Keeping one direction of a positive remainder for a sextic potential in three dimensions

A particle in three dimensions has H = −∇² + V with V = r⁶ (ħ²/2m = 1). E₀ is its lowest energy with angular momentum ℓ = 1. Compare V with a solvable potential, then improve that bound by the Cauchy–Schwarz inequality.

Bounds are rounded outwards (lower ones down, upper ones up). Percentages come from the rounded numbers as printed.

Writing ψ = rYf(r), with Y a spherical harmonic, makes f a radial function in 5 dimensions, with ∇²f = f″ + 4f′/r and weight r⁴.

With the harmonic potential V₀ = 9r², H₀ has levels eₙ = 3(4n + 5). It has φ = e^(−3r²/2) at energy e₀ = 15 and a gap Δ = 12 above it. The remainder P = V − V₀ + 21/2 is nonnegative,
  V − V₀ + 21/2 = r⁶ − 9r² + 21/2 = (r² − 5/3)²(r² + 7/3) + (r² − 2)² + 1/54 ≥ 0
and dropping it gives E₀ ≥ 15 − 21/2 = 9/2.

Keep instead P ≥ |Pφ⟩⟨Pφ|/⟨P⟩ and H₀ ≥ e₀ + Δ(1 − |φ⟩⟨φ|). Their sum exceeds e₀ by at least the lower eigenvalue δ of a 2 × 2 matrix on the span of φ and Pφ, with trace Δ + ⟨P²⟩/⟨P⟩ and determinant Δ⟨P⟩. Averaging over the normalized φ², ⟨rⁿ⁺²⟩/⟨rⁿ⟩ = (n + 5)/6, so ⟨r²⟩ = 5/6, ⟨r⁴⟩ = 35/36, ⟨r⁶⟩ = 35/24, ⟨r⁸⟩ = 385/144 and ⟨r¹²⟩ = 25025/1728. Then
  ⟨P⟩ = ⟨r⁶ − 9r² + 21/2⟩ = 35/24 − 15/2 + 21/2 = 107/24
  ⟨P²⟩ = ⟨r¹² − 18r⁸ + 21r⁶ + 81r⁴ − 189r² + 441/4⟩ = 25025/1728 − 385/8 + 245/8 + 315/4 − 315/2 + 441/4 = 49217/1728
  trace = 12 + (49217/1728)/(107/24) = 141665/7704 and determinant = 107/2
so E₀ ≥ 9/2 + δ = 9/2 + 141665/15408 − √((141665/15408)² − 107/2) > 8.123. From above, φ itself gives E₀ ≤ 9/2 + 107/24 = 215/24 < 8.959.

Take f = (1 + r²)φ with φ = e^(−7r²/4), so that f′/φ = −7r³/2 − 3r/2. Averaging over the normalized φ², ⟨rⁿ⁺²⟩/⟨rⁿ⟩ = (n + 5)/7, so ⟨r²⟩ = 5/7, ⟨r⁴⟩ = 5/7, ⟨r⁶⟩ = 45/49, ⟨r⁸⟩ = 495/343 and ⟨r¹⁰⟩ = 6435/2401. Then
  norm = ⟨r⁴ + 2r² + 1⟩ = 5/7 + 10/7 + 1 = 22/7
  kinetic = ⟨49r⁶/4 + 21r⁴/2 + 9r²/4⟩ = 45/4 + 15/2 + 45/28 = 285/14
  potential = ⟨r¹⁰ + 2r⁸ + r⁶⟩ = 6435/2401 + 990/343 + 45/49 = 15570/2401
and E₀ ≤ (285/14 + 15570/2401)/(22/7) < 8.541.

So 8.123 ≤ E₀ ≤ 8.541, a gap of 4.9% of the height above the bottom of the well. Numerically (uncertified) E₀ ≈ 8.4655. On the same scale the lower bounds 4.500 and 8.123 miss it by 47% and 4.0%, and the upper bounds 8.959 and 8.541 by 5.8% and 0.89%. The projection recovers 91% of what dropping P lost.